Finite-size gap criteria for a 4-state chain with a matrix-product ground state

On an infinite chain with the states |0⟩, |1⟩, |2⟩, |3⟩, Ω has amplitudes ⋯A(s₁)A(s₂)⋯, where
A(0) = [[0,0], [3,2]]
A(1) = [[1,1], [−2,0]]
A(2) = [[2,0], [1,−1]]
A(3) = [[0,1], [2,0]]
In H = Σhᵢ, each h projects 2 adjacent sites on the kernel of their density matrix in Ω. Bound the bulk gap Δ.

All bounds are rounded outwards (lower ones down, upper ones up). The percentage width comes from the printed bounds, as does the percentage after “at least”, which is rounded down.

The entries of A(s₁)A(s₂) give the 2-site states that occur in Ω:
(1,1): 3|10⟩ − |11⟩ + 3|12⟩ + 2|13⟩ + 2|21⟩ + 4|22⟩ + 3|30⟩ − 2|31⟩ + |32⟩ + 2|33⟩
(1,2): 2|10⟩ + |11⟩ − |12⟩ + |13⟩ + 2|21⟩ + 2|23⟩ + 2|30⟩ − |32⟩
(2,1): 6|00⟩ − |01⟩ + 8|02⟩ + 4|03⟩ − 2|11⟩ − 4|12⟩ − 3|20⟩ + 3|21⟩ + |22⟩ − 2|23⟩ + 2|31⟩ + 4|32⟩
(2,2): 4|00⟩ + 3|01⟩ − 2|02⟩ + 3|03⟩ − 2|11⟩ − 2|13⟩ − 2|20⟩ + |21⟩ + |22⟩ + |23⟩ + 2|31⟩ + 2|33⟩
They span 4 of 16 dimensions. Products of length 1 span all 2×2 matrices and 2 sites have exactly 4 zero-energy states. So on any longer stretch those differ only by their end indices, and Ω is the infinite chain's only one. The range of h is the orthogonal complement, spanned by these vectors:
|10⟩ − |30⟩
|00⟩ + |11⟩ + |12⟩ − |33⟩
|00⟩ − |10⟩ + |13⟩ − |31⟩ − |32⟩
|00⟩ + 2|20⟩
|01⟩ − |03⟩ + |11⟩ − |20⟩ + |32⟩
|11⟩ − |12⟩ − |21⟩ + |22⟩ + |33⟩
|00⟩ − |01⟩ + |11⟩ + |12⟩ − |22⟩ + |33⟩
|00⟩ − |01⟩ − |02⟩ − |03⟩ + |11⟩ − |20⟩ + |32⟩
|01⟩ − |12⟩ − |13⟩ + |20⟩ − |23⟩ + |30⟩ − |31⟩
|10⟩ + |13⟩ − |20⟩ − |21⟩ − |23⟩ + |31⟩ − |32⟩
|02⟩ − |03⟩ + |10⟩ − |13⟩ − |20⟩ − |21⟩ − |32⟩ + |33⟩
|10⟩ − |13⟩ − |20⟩ − |21⟩ + |23⟩ − |31⟩ + |32⟩ − |33⟩

H² is H plus anticommutators, and only those of overlapping terms can be negative. Projectors obey {h₁,h₂} ≥ −c(h₁ + h₂), where c² is the largest eigenvalue x < 1 of h₁h₂. Its distinct blocks with such an x above 0:
On the 64 states connected to |000⟩ h₁ and h₂ have ranks 48 and 48; x = 0.06005
So c ≤ 0.246: H² ≥ (1 − 2c)H gives Δ ≥ 0.508.

Finite-size criteria. Let εₘ be the least nonzero level of m consecutive terms. Here ε₄ ≥ 0.6534, so for weights wⱼ the translates of (Σwⱼhⱼ)² sum to at least ε₄(Σwⱼ)²H/4, by Cauchy–Schwarz. That sum counts the products of terms n apart with weight qₙ = Σwⱼwⱼ₊ₙ. Compared with q₁H², it lacks only products of commuting terms, which are ≥ 0, and h² = h bounds its excess.
Knabe's flat weights: w = (1, 1, 1, 1), q = (4, 3, 2, 1), so 3H² + H ≥ (4²/4)·0.6534H, and Δ ≥ 0.537.
Gosset and Mozgunov's j(m + 1 − j): w = (2, 3, 3, 2), q = (26, 21, 12, 4), so 21H² + 5H ≥ (10²/4)·0.6534H, and Δ ≥ 0.539.

The transfer map E(X) = ΣA(s)XA(s)ᵀ is [[5,1,1,2], [0,−2,0,0], [0,0,−2,0], [18,5,5,5]] on X₁₁,X₁₂,X₂₁,X₂₂. From (x + 2)²(x + 1)(x − 11) = 0 its top eigenvalue is λ = 11, with left eigenvector L = [[39,8], [8,13]] and right R = diag(1, 3). The next in modulus is −2, so the correlation length is 0.587.

One site has density matrix [[273,−6,9,126], [−6,176,4,81], [9,4,240,34], [126,81,34,169]]/858. A single mode Σₓe^(ikx)(Oₓ − ⟨O⟩)Ω is orthogonal to Ω, so Δ is at most its energy f/S, where f and S are the Fourier sums over all x of ⟨O₀†HOₓ⟩ and of the connected Cₓ = ⟨O₀†Oₓ⟩. Cₓ and S come from unrounded values. The 9 best distinct bounds from the |s⟩⟨t|, with k the best multiple of π/2 or π/3 for each O:
O | ⟨O⟩ | C₀, C₁, C₂ | f | k | S | Δ ≤
|0⟩⟨0| | 7/22 | 105/484, 7/484, −7/5324 | 0.281 + 0.0574 cos k | π | 112/605 | 1.21
|0⟩⟨1| | −1/143 | 0.205, 0.0127, −0.000338 | 0.2830 + 0.06632 cos k | π | 0.1794 | 1.21
|1⟩⟨0| | −1/143 | 0.318, 0.0127, −0.000338 | 0.450 + 0.0885 cos k | π | 0.292 | 1.24
|1⟩⟨3| | 27/286 | 0.188, −0.0335, 0.00388 | 0.282 − 0.0519 cos k | π | 0.264 | 1.27
|2⟩⟨0| | 3/286 | 0.318, −0.0166, 0.000641 | 0.447 + 0.0107 cos k | π | 0.352 | 1.24
|2⟩⟨1| | 2/429 | 0.205, −0.0182, 0.00499 | 0.284 − 0.00290 cos k | π | 0.254 | 1.13
|2⟩⟨2| | 40/143 | 0.201, 10/61347, −0.0000296 | 0.278 + 0.0201 cos k | π | 0.201 | 1.29
|2⟩⟨3| | 17/429 | 0.195, −0.0416, 0.00704 | 0.2512 − 0.04294 cos k | π | 0.2957 | 0.995
|3⟩⟨2| | 17/429 | 0.278, −0.0416, 0.00704 | 0.4416 − 0.05328 cos k | π | 0.3785 | 1.31
Optimizing a plane wave of one tensor B that replaces the A's on 1, 2, 3, 4 sites (12, 48, 192, 768 parameters, 3 s) gives Δ ≤ 0.5954, 0.59423, 0.59422, 0.59422 at k = π.

The lower bounds from each length follow. A semidefinite program also finds a γ for which H² − γH splits into positive m-term pieces and positive distant products, so Δ ≥ γ.
m | largest matrix | εₘ ≥ | Knabe | Gosset–Mozgunov | unknowns in the program | γ | seconds
2 | 64 | 0.7549 | 0.5098 | 0.5098 | 78 | 0.573 | 0.04
3 | 256 | 0.6860 | 0.529 | 0.536 | 1830 | 0.59344 | 5
4 | 1024 | 0.6534 | 0.537 | 0.539 | – | not run | 1

So 0.59344 ≤ Δ ≤ 0.59422, a width of 0.13% of the upper bound. The level ε₄ exceeds Δ by at least 9.9%.

Multiplying A(0) by t and rebuilding h gives these brackets, from γ on 3 terms and B on 3 sites:
t | correlation length | Δ
1/3 | 0.719 | 0.403 to 0.409
1/2 | 0.693 | 0.486 to 0.491
1 | 0.587 | 0.593 to 0.595
2 | 0.415 | 0.600 to 0.602
3 | 0.329 | 0.622 to 0.623